Choosing N-representability conditions beyond P, Q and G: 9 electrons in 8 orbitals of the radical cation of glycolic acid with its C3–O5 bond stretched to 2.05 Å

C₂H₄O₃⁺, the radical cation of glycolic acid (SMILES OCC(=O)O, with its heavy atoms numbered from the left), with its C3–O5 bond stretched from 1.27 to 2.05 Å. Bond lengths in Å: C3–O4 1.17; O5–H9 0.98. We keep 9 electrons in 8 localized ROHF/6-31G orbitals of the doublet, and freeze the other 30. Filled in the mean field: 1 = σ(O5–H9), 2 = sp(O5), 3 = π(C3–O4), 4 = π′(C3–O4). Half filled: 5 = p(O5). Empty: 6 = π*′(C3–O4), 7 = π*(C3–O4), 8 = σ*(O5–H9).

H = Σ h_pq E_pq + ½ Σ (pq|rs)(E_pq E_rs − δ_qr E_ps), where E_pq = a_p†a_q + b_p†b_q, and a and b annihilate up and down electrons. Our bounds are for this finite model, defined by these rounded integrals, with h_pq = h_qp, (pq|rs) = (qp|rs) = (rs|pq) and all others zero. Repulsion integrals under 15 were replaced by their mean field. All energies are in millihartree.
h11 = −4504, h22 = −4677, h33 = −3623, h44 = −3568, h55 = −4235, h66 = −3105, h77 = −3256, h88 = −3105, h12 = −378, h13 = −10, h15 = −3, h18 = −564, h23 = −42, h25 = 85, h27 = 131, h28 = −7, h35 = 57, h37 = 95, h46 = 142, h56 = −1, h57 = −166, h67 = −4, h78 = −4
(11|11) = 838, (11|22) = 575, (11|33) = 190, (11|44) = 178, (11|55) = 641, (11|66) = 211, (11|77) = 249, (11|88) = 699, (22|22) = 864, (22|33) = 213, (22|44) = 200, (22|55) = 719, (22|66) = 251, (22|77) = 296, (22|88) = 500, (33|33) = 606, (33|44) = 565, (33|55) = 220, (33|66) = 485, (33|77) = 522, (33|88) = 179, (44|44) = 630, (44|55) = 205, (44|66) = 520, (44|77) = 486, (44|88) = 169, (55|55) = 750, (55|66) = 245, (55|77) = 292, (55|88) = 532, (66|66) = 566, (66|77) = 520, (66|88) = 197, (77|77) = 575, (77|88) = 228, (88|88) = 667
(12|12) = 28, (15|15) = 56, (18|18) = 181, (25|25) = 120, (27|27) = 17, (28|28) = 40, (34|34) = 26, (36|36) = 16, (37|37) = 152, (46|46) = 151, (57|57) = 32, (58|58) = 24, (67|67) = 25
(11|12) = 52, (11|18) = 96, (11|27) = −40, (11|28) = 56, (11|35) = −35, (11|37) = 30, (11|46) = 25, (11|57) = 89, (22|12) = −15, (22|18) = 170, (22|27) = −76, (22|28) = −67, (22|35) = −43, (22|37) = 43, (22|46) = 38, (22|57) = 95, (22|78) = 18, (33|25) = −29, (33|27) = 24, (33|35) = 48, (33|37) = −93, (33|46) = −90, (33|57) = −57, (44|25) = −25, (44|27) = 22, (44|35) = 46, (44|37) = −91, (44|46) = −118, (44|57) = −53, (55|12) = 38, (55|18) = 169, (55|25) = 22, (55|27) = −51, (55|35) = −42, (55|37) = 34, (55|46) = 29, (55|57) = 102, (66|18) = 20, (66|25) = −31, (66|27) = 19, (66|35) = 17, (66|37) = 25, (66|46) = 24, (66|57) = −42, (77|18) = 31, (77|25) = −40, (77|27) = 17, (77|37) = 37, (77|46) = 15, (77|57) = −39, (88|12) = 22, (88|27) = −33, (88|28) = 48, (88|35) = −28, (88|37) = 26, (88|46) = 21, (88|57) = 69
(12|18) = 27, (12|28) = 26, (15|25) = 47, (15|58) = 30, (18|27) = −19, (18|28) = −17, (18|57) = 33, (23|37) = 16, (25|27) = 17, (25|58) = 21, (27|57) = −17, (34|67) = 18, (35|37) = −35, (35|46) = −30, (36|47) = 15, (37|46) = 122

How cheaply can we bound the energy E of the lowest doublet to within 4? The variational 2-RDM (two-electron reduced density matrix) lower bound, or bootstrap, is a semidefinite program. Its unknowns are the one- and two-body moments (expectation values), and it minimizes ⟨H⟩ under conditions that the true state meets. The moments that it finds, the minimizer, need not be those of any state. They can be taken real, and averaged over spin rotations. For an open shell, averaging over rotations makes the program smaller but the bound weaker. We start with the sum rules ⟨N⟩ = 9, ⟨E_pq N⟩ = 9⟨E_pq⟩ and ⟨S²⟩ = ¾, and with ⟨O†O⟩ ≥ 0 for every O that removes two electrons (the P condition), adds two (Q) or moves one (G). At each step we try further conditions, going on to larger ones, up to a limit, if none gains much. We shortlist them by their results, and from that list keep the cheapest that meets the target, or else the cheapest that gains at least three quarters as much as the best.

For orbital 1, say, α1 = a1†a1, β1 = b1†b1, α1′ = 1 − α1, n1 = E11, m1 = 2 − n1, S1 is its spin, and s1 and d1 project on single and double occupation. A configuration lists the number of electrons in each orbital. The upper bound comes from a truncated configuration-interaction (CI) trial state, here CISDT (up to three electrons moved from 22221000), at −23170.44. Its main configurations, with their weights rounded down, are 22221000 92.6%, 22111110 2.3%, 22201200 1.5%, 22021020 1.3%, 02221002 0.78%, 22211100 0.22%. We build several such states with the help of full CI, which is affordable here, and pick one with a small error. Full CI also guides the search, by showing how much is left to gain. Numbers are computed in floating point unless they are called proved. Proved bounds are rounded outwards. Unproved energies and gains can be off by 1 in their last digit, as we round them so that they add up. Working uses the printed numbers, an expectation value given without working uses the unrounded moments, and a 0 may be a small number rounded.

Step 1. P, Q and G give −23184.25, which leaves a gap of 13.81. We show a few of the moments, rounded, in units of 10⁻⁴. We mostly pick ones that differ a lot from the trial state's, or that a test below depends on.
moment | meaning | trial state | minimizer
d6 | π*′(C3–O4) doubly occupied | 171 | 246
S3·S5 | spin correlation of π(C3–O4) and p(O5) | 4 | −81
S4·S5 | spin correlation of π′(C3–O4) and p(O5) | 0 | 154
S5·S6 | spin correlation of p(O5) and π*′(C3–O4) | 0 | 177
S5·S7 | spin correlation of p(O5) and π*(C3–O4) | −4 | −200
E64² | a pair from π′(C3–O4) to π*′(C3–O4) | −2363 | −2802
E73E64 | electrons from π(C3–O4) to π*(C3–O4) and from π′(C3–O4) to π*′(C3–O4) | −2822 | −3122
Against the trial state, the minimizer changes the terms of H that move no electrons by +31.2. Among the others, it saves most on moving two electrons from π(C3–O4) and π′(C3–O4) to π*′(C3–O4) and π*(C3–O4) (−7.8), then a pair from π′(C3–O4) to π*′(C3–O4) (−6.6), then a pair from π(C3–O4) to π*(C3–O4) (−6.3).

Erdahl's T1 condition is ⟨O†O + OO†⟩ ≥ 0 for any sum O of products of three annihilators. The three-body terms cancel. T2 is like T1, but for products of a creator followed by two annihilators. The negative eigenvalues of the whole T1 matrix, over spin orbitals, add up to −3230 in those units, with most weight on products of the orbitals 456 (14%), 357 (13%), 457 (5%) and 356 (5%). Those of T2 add up to −11597, led by 5†46 (4%), 5†37 (3%), 7†57 (3%) and 7†37 (2%).

To find the numbered tests, we scan thousands of simple inequalities at the minimizer, and pick a few that it breaks, favouring short ones with a large estimated gain.

(1) X = β4′ + β5 + α6 − α4′ − β6 takes integer values, so X(X − 1) ≥ 0.
⟨½X(X − 1)⟩ = ⟨α4′ + β6 − α4′β4′ − α4′β5 + β4′β5 − α4′α6 + β4′α6 + α4′β6 − β4′β6 + β5α6 − β5β6 − α6β6⟩ = 386 + 401 − 236 − 246 + 143 − 382 + 242 + 242 − 382 + 130 − 248 − 246 = −196, which is impossible. The trial state gives 15.8.

(2) Let T = S4 + S6, the spin of π′(C3–O4) and π*′(C3–O4), and R = S − T. They must couple to spin ½, so T·S = ½(S² + T² − R²) is 0 if T² = 0, and otherwise has these ranges: T² = ¾, −¼ to ¾; T² = 2, −½ to 1. So T² − T·S ≥ 0.
⟨T·R⟩ = ⟨S1·S4 + S2·S4 + S3·S4 + S4·S5 + S4·S7 + S4·S8 + S1·S6 + S2·S6 + S3·S6 + S5·S6 + S6·S7 + S6·S8⟩ = −8 + 1 + (−76) + 154 + 53 + 0 + 4 + 0 + 53 + 177 + (−62) + 1 = 297
With T·S = T² + T·R, ⟨T² − T·S⟩ = ⟨−T·R⟩ = −297, which is impossible. The trial state gives 23.5.

(3) The spin of p(O5) can couple to π*′(C3–O4) only while that holds one electron, and S5·S6 is −¾ in a singlet and ¼ in a triplet. So S5·S6 ≤ ¼ s6.
⟨¼ s6 − S5·S6⟩ = ¼(310) − 177 = −99.5, which is impossible. The trial state gives 71.

T2′ extends T2 by letting each of its two squares add its own single annihilators, on any of the same orbitals, to O. Braces limit O to some orbitals. Three sets in braces give the orbitals for each of O's three factors. Doublet or quartet limits O to that spin. We can ask that a few orbitals have a positive reduced density matrix, with only the electron numbers and spins that the other orbitals can complete. Its higher moments are new unknowns, shared with any other condition on those orbitals.
A condition's cost is its number of Lagrange multipliers: one for an equation or inequality, and r(r + 1)/2 for each spin block with r rows, which makes 6304 for P, Q and G. Its least eigenvalue is that of its matrix at the current minimizer, in the moments' units, with a row for each distinct product of operators. Its gain is the rise in the bound when we add it and solve again. A density matrix has a row for each allowed state. Higher moments are chosen to make the least eigenvalue as large as possible, even where kept conditions share them.
To search for good orbitals for a type of condition, we estimate the gains of many choices, solve with up to three of the most promising, and list the best. Other candidates may just take the orbitals of a numbered test. In all we solve with 14 conditions, and list 11.
condition | cost | least eigenvalue | gain
(1) alone | 1 | – | 0.73
(2) alone | 1 | – | 0.79
density matrix of {5,6} | 15 | −50 | 0.21
(2) for every choice of orbitals | 28 | – | 0.90
quartet T2 on {1,5,8} | 45 | −21 | 0.75
(3) for every choice of orbitals | 56 | – | 0.36
T2′ on {1,5}†{4}{6} | 81 | −198 | 0.86
(1) for every choice of orbitals | 168 | – | 0.73
T1 on {5,7}{3,4,5}{5,6,7} | 259 | −227 | 1.73
density matrices of {1,5,8}, {3,5,7} and {4,5,6} | 315 | −20 | 2.91
T2 on {5,7}†{6,7}{3,4,5} | 378 | −201 | 0.99
We keep the density matrices of {1,5,8}, {3,5,7} and {4,5,6}, and the gap falls to 10.90.

Step 2. The unit is now 10⁻⁵.
moment | meaning | trial state | minimizer
m1m3 | holes in σ(O5–H9) times holes in π(C3–O4) | 20 | 2551
m1n8 | holes in σ(O5–H9) times electrons in σ*(O5–H9) | 3653 | 4684
m3n8 | holes in π(C3–O4) times electrons in σ*(O5–H9) | 25 | 3008
E73E46 | electrons from π(C3–O4) to π*(C3–O4) and from π*′(C3–O4) to π′(C3–O4) | 7885 | 9314
E73E64 | electrons from π(C3–O4) to π*(C3–O4) and from π′(C3–O4) to π*′(C3–O4) | −28217 | −30893

The negative eigenvalues of T1 add up to −22703, led by 378 (7%), 158 (5%), 367 (4%) and 357 (4%). Those of T2 add up to −98825, led by 7†37 (2%), 1†37 (2%), 7†18 (2%) and 3†37 (2%).

(4) X = α1′ + α2′ − α8 takes integer values, so X(X − 1) ≥ 0.
⟨½X(X − 1)⟩ = ⟨α8 + α1′α2′ − α1′α8 − α2′α8⟩ = 1376 + 19 − 1204 − 238 = −47, which is impossible. The trial state gives 59. Mixing in 47/106 ≈ 44% of the trial state would repair it, so alone it can close at most that much of the gap.

(5) This tests the amplitude for moving two electrons from π(C3–O4) and π*′(C3–O4) to π′(C3–O4) and π*(C3–O4) with the T2 operators u = b3†a3a4, v = b7†a3a6 and w = b7†a4a7, writing (u,v) for ⟨u†v + vu†⟩.
(u,u) = ⟨α3β3′α4 + α3′β3α4′⟩ = ⟨β3′ − α3′β3′ + α3′α4′ − β3′α4′⟩ = 3534 − 2211 + 698 − 1169 = 852
(v,v) = ⟨α3α6β7′ + α3′α6′β7⟩ = ⟨α6 − α3′α6 + α3′β7 − α6β7⟩ = 3885 − 829 + 2198 − 1181 = 4073
(w,w) = ⟨α4α7β7′ + α4′α7′β7⟩ = ⟨α7 − α4′α7 + α4′β7 − α7β7⟩ = 3542 − 721 + 1106 − 2198 = 1729
(u,v) = ⟨−a4†b7†b3a6⟩ = −1992
(u,w) = ⟨a3†b7†b3a7⟩ = 1177
(v,w) = ⟨a4†a7†a6a3⟩ = −2665
For O = 3u + 2v + w, (O,O) = 9(852) + 4(4073) + 1729 + 12(−1992) + 6(1177) + 4(−2665) = −1813, which is impossible. The trial state gives 1175. So alone it can close at most 1813/2988 ≈ 61% of the gap.

We solve with 21 conditions, and list 12. From a long list like this one we also drop some at random, but never the best of all.
condition | cost | least eigenvalue | gain
(4) alone | 1 | – | 0.04
(5) alone | 1 | – | 0.11
(5) with any coefficients | 6 | −133 | 0.14
T2′ on {3,5,7}†{3}{4,6} | 274 | −198 | 0.21
quartet T2 on {3,4,6,7} | 300 | −265 | 0.53
T2 on {4,6}†{3,7}{2,5,7} | 308 | −311 | 0.45
density matrices of {1,2,5}, {1,2,8} and {3,4,6} | 315 | −16 | 1.06
T1 on {4,6}{3,5,7}{3,6,7} | 370 | −437 | 0.73
T2′ on {1,2,8} | 606 | −106 | 0.46
T1 on {3,4,5,6,7} | 875 | −466 | 0.94
density matrices of {1,2,5,8} and {3,4,6,7} | 1888 | −12 | 2.79
T2′ on {3,4,6,7}†{3,6,7}{4,6,7} | 2380 | −500 | 0.72
We keep the density matrices of {1,2,5,8} and {3,4,6,7}, and the gap falls to 8.11.

Step 3. The unit is now 10⁻⁴.
moment | meaning | trial state | minimizer
m1m3 | holes in σ(O5–H9) times holes in π(C3–O4) | 2 | 221
m3n8 | holes in π(C3–O4) times electrons in σ*(O5–H9) | 3 | 271
n7n8 | electrons in π*(C3–O4) times electrons in σ*(O5–H9) | 11 | 210
E64² | a pair from π′(C3–O4) to π*′(C3–O4) | −2363 | −2678
E73E64 | electrons from π(C3–O4) to π*(C3–O4) and from π′(C3–O4) to π*′(C3–O4) | −2822 | −3040

The negative eigenvalues of T1 add up to −1754, led by 378 (8%), 148 (6%), 138 (6%) and 367 (5%). Those of T2 add up to −7143, led by 7†37 (2%), 1†37 (2%), 7†18 (2%) and 3†37 (2%).

We solve with 17 conditions, and list 11.
condition | cost | least eigenvalue | gain
density matrices of {1,3,5}, {1,5,7} and {5,7,8} | 315 | −4.3 | 0.28
density matrices of {1,3,5}, {1,5,7}, {3,7,8} and {5,7,8} | 420 | −4.3 | 0.32
T1 on {3,5}{5,7,8}{1,3,5,7} | 423 | −50 | 0.29
quartet T2 on {3,4,5,6,7} | 1275 | −30 | 0.28
T1 on {1,2,3,5,7,8} | 2695 | −57 | 0.91
T2′ on {1,3,7,8}†{5,6,7}{3,4,5,7} | 5131 | −50 | 0.49
T1 on {5,7,8}{3,4,5,8}{1,2,4,5,6,7,8} | 5263 | −54 | 0.86
T1 on {1,2,3,4,5,7,8} | 6958 | −57 | 0.92
quartet T2 on {1,3,4,5,6,7,8} | 10878 | −37 | 0.66
T2′ on {2,3,4,5,6,7,8}†{3,6,7}{3,4,5,7} | 13951 | −67 | 1.40
all of T1 | 15792 | −59 | 1.43
We keep T2′ on {2,3,4,5,6,7,8}†{3,6,7}{3,4,5,7}, and the gap falls to 6.71.

Step 4.
moment | meaning | trial state | minimizer
m1m3 | holes in σ(O5–H9) times holes in π(C3–O4) | 2 | 137
m3n8 | holes in π(C3–O4) times electrons in σ*(O5–H9) | 3 | 181
n7n8 | electrons in π*(C3–O4) times electrons in σ*(O5–H9) | 11 | 176
E81² | a pair from σ(O5–H9) to σ*(O5–H9) | −1716 | −1937
E73E64 | electrons from π(C3–O4) to π*(C3–O4) and from π′(C3–O4) to π*′(C3–O4) | −2822 | −2999
Against the trial state, the minimizer changes the terms of H that move no electrons by +16.2. Among the others, it saves most on moving two electrons from π(C3–O4) and π′(C3–O4) to π*′(C3–O4) and π*(C3–O4) (−4.5), then a pair from σ(O5–H9) to σ*(O5–H9) (−4.0), then a pair from π′(C3–O4) to π*′(C3–O4) (−3.3).

The negative eigenvalues of T1 add up to −771, led by 148 (8%), 378 (7%), 138 (6%) and 155 (6%). Those of T2 add up to −2992, led by 7†18 (3%), 8†18 (2%), 1†37 (2%) and 5†18 (2%).

We solve with 8 conditions, and list 7.
condition | cost | least eigenvalue | gain
density matrices of {1,3,5}, {1,5,7}, {1,7,8} and {5,7,8} | 420 | −2.9 | 0.25
density matrix of {1,5,7,8} | 944 | −0.93 | 0.52
quartet T2 on {1,2,3,4,5,7,8} | 10878 | −21 | 0.34
T2 on {1,3,5,7,8}†{1,3,5,8}{1,2,3,7,8} | 14575 | −44 | 0.40
all of T1 | 15792 | −47 | 0.79
quartet T2 | 25200 | −23 | 0.50
T2′ on {1,2,3,4,5,7,8}†{1,2,7,8}{2,4,5,6,7,8} | 49906 | −77 | 1.57
We keep T2′ on {1,2,3,4,5,7,8}†{1,2,7,8}{2,4,5,6,7,8}, and the gap falls to 5.14.

Step 5.
moment | meaning | trial state | minimizer
m3 | holes in π(C3–O4) | 596 | 680
n7 | electrons in π*(C3–O4) | 573 | 652
S5·S7 | spin correlation of p(O5) and π*(C3–O4) | −4 | −32
E81² | a pair from σ(O5–H9) to σ*(O5–H9) | −1716 | −1903
E73E64 | electrons from π(C3–O4) to π*(C3–O4) and from π′(C3–O4) to π*′(C3–O4) | −2822 | −2998

The negative eigenvalues of T1 add up to −180, led by 357 (17%), 138 (11%), 456 (9%) and 146 (7%). Those of T2 add up to −617, led by 6†46 (6%), 4†46 (3%), 5†18 (3%) and 1†15 (2%).

condition | cost | least eigenvalue | gain
density matrices of all pairs | 420 | 0.11 | 0.00
all of T1 | 15792 | −17 | 0.14
quartet T2 | 25200 | −7.3 | 0.04
T2 on {1,2,3,4,5,6,7}†{2,3,4,6,7}{1,3,4,5,6,7,8} | 87031 | −22 | 0.52
The last addition has cut the gain of quartet T2 from 0.50 to 0.04. We keep T2 on {1,2,3,4,5,6,7}†{2,3,4,6,7}{1,3,4,5,6,7,8}, and the gap falls to 4.62.

We stop here, as the conditions have grown too costly.

These five additions cost 153091, and fall short of the target. Leaving out each addition in turn would lose 0.18, 0.33, 0.13, 0.88 and 0.52. For comparison, P, Q and G would leave 8.27 with all of T1 at a cost of 15792, or 3.88 with all of T2′ at a cost of 164856.

For the member of the multiplet with Sz = S, which S₊ annihilates, instead of the average over rotations, P, Q and G alone would cost 18200 and leave an energy gap of 8.60.

For the conditions that we kept, the Lagrange multipliers write H as a constant plus terms with nonnegative expectation values (a sum-of-squares certificate, too long to print). Rounding them and the trial state, checking in exact arithmetic and rounding the result outwards proves −23175.07 ≤ E ≤ −23170.44.
Evaluating the certificate in the trial state shows where the remaining gap is, rounded so as to add up: 0.03 in P, 0.06 in Q, 0.89 in G, 0.14 in the density matrices of {1,5,8}, {3,5,7} and {4,5,6}, 0.73 in the density matrices of {1,2,5,8} and {3,4,6,7}, 0.50 in T2′ on {2,3,4,5,6,7,8}†{3,6,7}{3,4,5,7}, 0.89 in T2′ on {1,2,3,4,5,7,8}†{1,2,7,8}{2,4,5,6,7,8} and 1.38 in T2 on {1,2,3,4,5,6,7}†{2,3,4,6,7}{1,3,4,5,6,7,8}. Full CI gives −23173.17, so 2.73 of the gap is the trial state's own error.